Ising model on the bcc lattice, with J₁, J₃, J₅ and h

The infinite bcc lattice consists of the integer points (x, y, z) with all three coordinates even or all odd, with metric R² = x² + y² + z². Each site has a spin σ = ±1, and H = Σ J σᵢσⱼ − Σ h σᵢ, counting each pair once, with couplings labelled by symmetry class.

class | R² | example | pairs per site
1 | 3 | (0,0,0) to (1,1,1) | 4
3 | 8 | (0,0,0) to (2,2,0) | 6
5 | 12 | (0,0,0) to (2,2,2) | 4

Bound the ground-state energy per site, E₀, for (J₁, J₃, J₅, h) = (3, 1, 1, 11), (5, 3, −2, 48), (3, 2, −2, 11) and (10, 5, −1, 27).

With spatial averages M = ⟨σ⟩ and C = ⟨σᵢσⱼ⟩, the energy per site is E = 4J₁C₁ + 6J₃C₃ + 4J₅C₅ − hM. An inequality that holds in every state of a small cluster can be averaged over all the cluster's symmetry images. That makes it a linear constraint on these moments in any configuration, periodic or not. Below, a, b, c, … are the values on a cluster's sites, in order, and brackets give the classes of their pairs. Each step adds a constraint that the last optimum violates, and minimizes E again. The steps were picked from a wider search, with the final certificate known.

For (3, 1, 1, 11), E = −11M + 12C₁ + 6C₃ + 4C₅. Term by term, E ≥ −33 at the moments (M, C₁, C₃, C₅) = (1, −1, −1, −1).
On the pair a (0,0,0), b (1,1,1) [in class 1], L₁ = ⟨(1−a)(1−b)⟩ = 1 − 2M + C₁ ≥ 0. It was −2 at the last optimum; now linear programming gives E ≥ −22 at (0, −1, −1, −1).
On the straight row a (0,0,0), b (1,1,1), c (2,2,2) [ab, bc in class 1; ac in 5], ⟨(a+b+c)²⟩ = 3 + 4C₁ + 2C₅ ≥ 1, as the sum is odd, so L₂ = 1 + 2C₁ + C₅ ≥ 0. It was −2; now E ≥ −31/2 at (1/2, 0, −1, −1).
On (0,0,0), (2,2,2) [in class 5], L₃ = ⟨(1−a)(1−b)⟩ = 1 − 2M + C₅ ≥ 0. It was −1; now E ≥ −15 at (1/3, −1/3, −1, −1/3).
On (2,0,0), (0,2,0), (0,0,2) [all pairs in class 3], (a+b+c)² ≥ 1 gives L₄ = 1 + 3C₃ ≥ 0. It was −2; now E ≥ −11 at (1/3, −1/3, −1/3, −1/3).
On the tetrahedron a (2,0,0), b (0,2,0), c (1,1,1), d (0,0,2) [ac, bc, cd in 1; ab, ad, bd in 3], ⟨(a+b+c+d−1)²⟩ = 5 − 8M + 6C₁ + 6C₃ ≥ 1, so L₅ = 2 − 4M + 3C₁ + 3C₃ ≥ 0. It was −4/3; now E ≥ −25/3 at (1/3, −1/3, 1/9, −1/3).
The certificate is E + 25/3 = (1/3)L₁ + (17/6)L₂ + (7/6)L₃ + 2L₅, in which no term is negative. From above, a search of periodic cells suggests σ = −1 only where z ≡ 0 mod 3 (3-site cell, C11b order). Per cell 8 of 12, 8 of 18 and 8 of 12 pairs are antiparallel, which matches the optimum, so E₀ = −25/3.
Relative to the ordering energy (a uniformly random configuration’s energy minus this one’s), 25/3, the gap went 296%, 164%, 86%, 80%, 32%, 0, and dropping one constraint reopens it to 4.6% (L₁), 68% (L₂), 14% (L₃) or 32% (L₅). For general couplings the multipliers are (4J₁ − 14J₃ − 8J₅ + h)/3 on L₁, (8J₁ − 4J₃ + 8J₅ − h)/6 on L₂, (4J₃ + 16J₅ + h − 8J₁)/6 on L₃ and 2J₃ on L₅. Varying h alone, the proof holds for 10 ≤ h ≤ 28.

For (5, 3, −2, 48), E = −48M + 20C₁ + 18C₃ − 8C₅. With L₁ to L₅, E ≥ −42 at (1, 1, −1/3, 1).
On (0,0,0), (2,2,0) [in class 3], L₆ = ⟨(1−a)(1−b)⟩ = 1 − 2M + C₃ ≥ 0. It was −4/3; now E ≥ −32 at (1/2, 0, 0, 1).
On the centred tetrahedron a (0,0,0), b (2,2,0), c (1,1,1), d (2,0,2), e (0,2,2) [ac, bc, cd, ce in 1; ab, ad, ae, bd, be, de in 3], ⟨(a+b+c+d+e−2)²⟩ = 9 − 20M + 8C₁ + 12C₃ ≥ 1, so L₇ = 2 − 5M + 2C₁ + 3C₃ ≥ 0. It was −1/2; now E ≥ −146/5 at (3/5, 1/5, 1/5, 1).
On a (2,0,0), b (0,2,0), c (2,2,0), d (1,−1,1), e (−1,1,1), f (1,1,1), g (0,0,2) [ad, af, be, bf, cf, dg, eg, fg in 1; ac, bc, df, ef in a further class 2, with R² = 4; ab, ag, bg, de in 3; ae, bd, cd, ce in a further class 4, with R² = 11; cg in 5], ⟨(a+b−c+d+e+f+2g−3)²⟩ = 19 − 36M + 18C₁ + 12C₃ − 4C₅ ≥ 1, so L₈ = 9 − 18M + 9C₁ + 6C₃ − 2C₅ ≥ 0. It was −4/5; now E ≥ −578/21 at (11/21, 5/21, 1/21, 1).
On a (1,1,−1), b (0,0,0), c (2,0,0), d (0,2,0), e (1,−1,1), f (−1,1,1), g (0,0,2), k (2,2,2), add these lines, whose means follow the arrows:
  −k − 3b − 4(a + c + d + e + f + g) → −28M
  2(ab + be + bf) + ac + ad + ce + df + eg + fg → 12C₁
  ae + af + cd + cg + ck + dg + dk + ef + gk → 9C₃
  −3bk → −3C₅
  ag + cf + de − (ak + ek + fk) → 0, in class 4
Over 2⁸ states the least sum is −14, so L₉ = 14 − 28M + 12C₁ + 9C₃ − 3C₅ ≥ 0. It was −8/21; now E ≥ −27 at (1/2, 1/4, 0, 1).
The certificate is E + 27 = (3/8)L₆ + (7/4)L₇ + (11/8)L₉ + (31/8)(1 − C₅). Take σ = −1 only at (0,0,0), with periods (1,1,1), (−1,3,−1), (−1,−1,3) (4-site cell). Per cell 6 of 16, 12 of 24 and 0 of 16 pairs are antiparallel, which matches the optimum, so E₀ = −27.
Relative to the ordering energy, 27, the gap went 56%, 19%, 8.1%, 1.9%, 0, and dropping one constraint reopens it to 0.85% (L₆), 2.9% (L₇) or 1.9% (L₉). The simpler choice of σ = +1 everywhere has moments (1, 1, 1, 1), so the certificate's nonzero terms are L₇ = 2 and L₉ = 4, and it lies (7/4)·2 + (11/8)·4 = 9 above the lower bound.

For (3, 2, −2, 11), E = −11M + 12C₁ + 12C₃ − 8C₅. With L₁ to L₉, E ≥ −37/2 at (−1/2, −1, −1/3, 1).
On (0,0,0), (2,2,0), (1,1,1) [ac, bc in 1; ab in 3], (a+b+c)² ≥ 1 gives L₁₀ = 1 + 2C₁ + C₃ ≥ 0. It was −4/3; now E ≥ −16 at (0, −1/3, −1/3, 1).
On the sites of L₉, add:
  −(b + k) − 2(a + c + d + e + f + g) → −14M
  2(ab + be + bf) + ac + ad + ce + df + eg + fg → 12C₁
  ae + af + cd + cg + ck + dg + dk + ef + gk → 9C₃
  −5bk → −5C₅
  ag + cf + de − (ak + ek + fk) → 0, in class 4
Over 2⁸ states the least sum is −10, so L₁₁ = 10 − 14M + 12C₁ + 9C₃ − 5C₅ ≥ 0. It was −2; now E ≥ −101/7 at (−1/7, −1/3, −1/3, 1).
On a (1,1,−1), b (0,0,0), c (2,0,0), d (0,2,0), e (1,−1,1), f (−1,1,1), g (1,1,1), k (0,0,2), l (2,2,2), add:
  −(a + b + c + d + e + f + g + k) → −8M
  2(ab + be + bf) + ac + ad + bg + ce + cg + df + dg + ek + fk + gk → 16C₁
  2(cl + dl + kl) + ae + af + cd + ck + dk + ef → 12C₃
  −9bl → −9C₅
  ag + eg + fg − (bc + bd + bk) → 0, in class 2
  ak + cf + de − (al + el + fl) → 0, in class 4
Over 2⁹ states the least sum is −13, so L₁₂ = 13 − 8M + 16C₁ + 12C₃ − 9C₅ ≥ 0. It was −88/21; now E ≥ −53/4 at (1/4, 1/8, −1/3, 1).
On the regular tetrahedron a (0,0,0), b (2,2,0), c (2,0,2), d (0,2,2) [all pairs in class 3], ⟨(a+b+c+d−1)²⟩ = 5 − 8M + 12C₃ ≥ 1, so L₁₃ = 1 − 2M + 3C₃ ≥ 0. It was −1/2; now E ≥ −51/4 at (1/4, 0, −1/6, 1).
The certificate is E + 51/4 = (3/8)L₁₁ + (15/32)L₁₂ + L₁₃ + (61/32)(1 − C₅). Take σ = −1 only at (0,0,0), (1,1,1), (1,3,1), with periods (2,2,2), (2,−2,2), (−2,2,2) (8-site cell). Per cell 16 of 32, 28 of 48 and 0 of 32 pairs are antiparallel, which matches the optimum, so E₀ = −51/4.
Relative to the ordering energy, 51/4, the gap went 45%, 25%, 13%, 3.9%, 0, and dropping one constraint reopens it to 2.0% (L₁₁), 13% (L₁₂) or 3.9% (L₁₃). As M = 1/4 − (1/8)L₁₁ + (3/32)L₁₂ − (7/32)(1 − C₅), any configuration within ε of E₀ has 1/4 − (1/3)ε ≤ M ≤ 1/4 + (1/5)ε.

For (10, 5, −1, 27), E = −27M + 40C₁ + 30C₃ − 4C₅. With L₁ to L₁₃, E ≥ −2541/101 at (13/101, −51/101, 1/101, 45/101).
On the sites of L₇, ⟨(a+b+2c+d+e−1)²⟩ = 9 − 12M + 16C₁ + 12C₃ ≥ 1, so L₁₄ = 2 − 3M + 4C₁ + 3C₃ ≥ 0. It was −38/101; now E ≥ −1811/81 at (−1/9, −1/3, −1/3, 41/81).
On a (1,1,−1), b (0,0,0), c (2,0,0), d (0,2,0), e (2,2,0), f (1,−1,1), g (−1,1,1), k (1,1,1), l (3,1,1), m (1,3,1), o (0,0,2), p (2,0,2), r (0,2,2), add:
  −3(c + d + f + g + l + m + p + r) − 6(a + b + e + k) → −48M
  6(ab + ac + ad + ae + bk + cf + dg + ek) + 3(bf + bg + ck + cl + dk + dm + el + em + fo + fp + go + gr + kp + kr + lp + mr) → 96C₁
  8(be + ep + er) + 5(bp + br + cd + co + do + pr) + 3(af + ag + al + am + fl + gm) → 72C₃
  −8(cr + dp + eo) → −24C₅
  6ak + 3(fk + gk + kl + km) + bc + bd − 2(bo + ce + cp + de + dr) − 5(op + or) → 0, in class 2
  3(bl + bm) − 3(fr + gp) → 0, in class 4
Over 2¹³ states the least sum is −48, so L₁₅ = 2 − 2M + 4C₁ + 3C₃ − C₅ ≥ 0. It was −50/81; now E ≥ −61/3 at (1/3, −1/3, 1/9, 1/3).
On the sites of L₁₂, add:
  −l − 3b − 4(a + c + d + e + f + g + k) → −32M
  4gl + 3(cg + dg + gk) + 2(ab + be + bf) + ac + ad + ce + df + ek + fk − bg → 24C₁
  2(ae + af + cd + ck + cl + dk + dl + ef + kl) → 18C₃
  −2bl → −2C₅
  ak + cf + de − (al + el + fl) → 0, in class 4
Over 2⁹ states the least sum is −16, so L₁₆ = 8 − 16M + 12C₁ + 9C₃ − C₅ ≥ 0. It was −2/3; now E ≥ −81/4 at (1/4, −1/2, 1/4, 1/4).
The certificate is E + 81/4 = (23/4)L₁₄ + (31/8)L₁₅ + (1/8)L₁₆. Take σ = −1 only where 3x − z ≡ 0, 2 mod 8 (4-site cell). Per cell 12 of 16, 12 of 24 and 8 of 16 pairs are antiparallel, and the moments are (0, −1/2, 0, 0), so −81/4 ≤ E₀ ≤ −20. The gap, (1/8)·2 = 1/4, comes from L₁₆ = 2. The search did not close it.
Relative to the ordering energy, 20, the gap went 26%, 12%, 1.7%, 1.3%, and dropping one constraint widens it to 10% (L₁₄), 12% (L₁₅) or 1.7% (L₁₆). The simpler choice of σ = −1 only where z ≡ 0 mod 3 (3-site cell, C11b order) has moments (1/3, −1/3, 1/9, −1/3), so the certificate's nonzero term is L₁₅ = 2/3, and it lies (31/8)·(2/3) = 31/12 above the lower bound.

The searches whose results were kept took 2 s.